Bound states of a waveguide junction with three leads

· · · · ← A · ·
· · · · · B C ·
· · · · · D · ·
· · E · F G · ·
· H I J K L M N
← O · P Q R S ·
· · · ↓ · · · ·

The lettered columns are 3, 2, 2, 2, 2, 3 and 3 wide, and the rows, from the top, 2, 2, 3, 2, 2 and 3 high. Each arrow continues its row or column to infinity. With hard walls, bound the eigenvalues λₙ of −∇² below the continuum.

Bounds are rounded outwards (lower ones down, upper ones up). Gaps and binding energies come from the printed numbers.

The leads are 2 and 3 wide, so the continuum's edge is π²/9 = 1.096623. Hersch's method gives each shared border its own number p, and adds p∫ψ² over that border to the energy on one side and −p∫ψ² on the other, which changes nothing in total. Each piece then separates into intervals with these Robin coefficients at their ends (∞ at walls), and λ₁ is at least the lowest piece's level. The table gives each interval's two coefficients and its ground state, with rounded constants and coordinates measured within the piece, and adds up the exact levels, each rounded down.

piece | x ends: ground state | y ends: ground state | level ≥
A | (1.44, ∞): sin(1.22(2−x)) | (−1.07, ∞): sinh(1.04(2−y)) | 1.487 − 1.075 = 0.412
B | (∞, 1.44): sin(1.22x) | (−1.04, 1.07): sinh(1.04(2−y) + 2.1) | 1.487 − 1.081 = 0.406
C | (−1.44, ∞): sinh(1.44(3−x)) | (∞, ∞): sin(πy/2) | −2.073 + 2.467 = 0.394
D | (∞, ∞): sin(πx/2) | (−1.44, 1.04): cosh(1.44(3−y) + 0.91) | 2.467 − 2.074 = 0.393
E | (∞, ∞): sin(πx/2) | (−1.44, ∞): sinh(1.43(2−y)) | 2.467 − 2.047 = 0.420
F | (∞, −0.09): sin(0.724x) | (−0.58, ∞): sinh(0.352(2−y)) | 0.523 − 0.124 = 0.399
G | (0.09, ∞): sin(0.839(2−x)) | (−0.61, 1.44): sinh(0.553(2−y) + 0.41) | 0.703 − 0.307 = 0.396
H | (∞, −0.82): sinh(0.807x) | (0.54, ∞): sin(1.03(2−y)) | −0.652 + 1.055 = 0.403
I | (0.82, −1.04): cosh(1.04x + 1.1) | (∞, 1.44): sin(1.22y) | −1.090 + 1.487 = 0.397
J | (1.04, −0.59): sinh(0.551x + 0.59) | (0.09, ∞): sin(0.839(2−y)) | −0.305 + 0.703 = 0.398
K | (0.59, −0.02): cos(0.442x − 0.93) | (−0.01, 0.58): cos(0.446y + 0.022) | 0.194 + 0.199 = 0.393
L | (0.02, 0.46): cos(0.432x − 0.046) | (−0.01, 0.61): cos(0.454y + 0.022) | 0.186 + 0.206 = 0.392
M | (−0.46, 1.44): sinh(0.422(3−x) + 0.30) | (−0.04, ∞): sin(0.759(2−y)) | −0.178 + 0.576 = 0.398
N | (−1.44, ∞): sinh(1.44(3−x)) | (∞, ∞): sin(πy/2) | −2.073 + 2.467 = 0.394
O | (0.84, ∞): sin(0.795(3−x)) | (∞, −0.54): sinh(0.484y) | 0.631 − 0.235 = 0.396
P | (∞, −0.31): sin(0.514x) | (1.44, −0.09): sin(0.360y + 0.25) | 0.264 + 0.129 = 0.393
Q | (0.31, −0.02): cos(0.340x − 0.74) | (∞, 0.01): sin(0.530y) | 0.115 + 0.280 = 0.395
R | (0.02, 0.23): cos(0.333x − 0.060) | (∞, 0.01): sin(0.530y) | 0.110 + 0.280 = 0.390
S | (−0.23, ∞): sin(0.312(3−x)) | (∞, 0.04): sin(0.548y) | 0.097 + 0.300 = 0.397

The lead at O, with p = −0.84, has π²/9 − 0.84² ≥ 0.391 and the leads at A and P, with p = −1.44, have π²/4 − 1.44² ≥ 0.393. So λ₁ ≥ 0.390.

Cutting off a lead 1.5 widths down with a Robin wall of coefficient κ leaves a tail that costs at least its threshold minus κ². So λₙ is at least the smaller of that and the cut region's n-th level, which finite elements bound by Lehmann–Goerisch. The same functions, with tails that decay at the rate κ, give upper bounds. Binding is the edge minus the upper bound.

n | widest lead's κ | lower | upper | binding/edge | gap/binding
1 | 0.8234 | 0.418481 | 0.418484 | 61.8% | 0.00044%
2 | 0.5225 | 0.823445 | 0.823454 | 24.9% | 0.0033%
3 | 0.2357 | 1.04102 | 1.04104 | 5.07% | 0.036%
4 | 0.02846 | 1.095777 | 1.095804 | 0.075% | 3.3%

Neumann cuts at the arrows' tails (Robin ones in narrower leads) leave level 5 at or above 1.418, so exactly four levels lie below the edge. The maps give the trial probabilities in percent (uncertified), with the sign of ψ, or ± where both signs matter.

n = 1, with under 1% in the leads:
 ·  ·  ·  · <1  ·  ·
 ·  ·  ·  · <1 <1  ·
 ·  ·  ·  · <1  ·  ·
 · <1  ·  2  2  ·  ·
<1 <1  3 17 19  5 <1
<1  ·  4 19 21  8  ·

n = 2, with under 1% in the leads:
  ·   ·   ·   ·  <1   ·   ·
  ·   ·   ·   ·  <1  <1   ·
  ·   ·   ·   ·  <1   ·   ·
  ·  <1   ·  −1  <1   ·   ·
 <1  <1  −7 −10  +4 +15  <1
 <1   · −11 −13  +9 +30   ·

n = 3, with 39% in the leads:
  ·   ·   ·   ·  <1   ·   ·
  ·   ·   ·   ·  <1  <1   ·
  ·   ·   ·   ·  <1   ·   ·
  ·  <1   ·  <1  <1   ·   ·
+11  +1  <1  <1  <1  <1  <1
+49   ·  <1  <1  <1  <1   ·

n = 4, with under 1% in the leads:
  ·   ·   ·   ·  <1   ·   ·
  ·   ·   ·   ·  <1  <1   ·
  ·   ·   ·   ·  +1   ·   ·
  ·  <1   · +13 +17   ·   ·
 <1  <1  −1 +12 +18  ±1  <1
 <1   · −11 −15  −6  −5   ·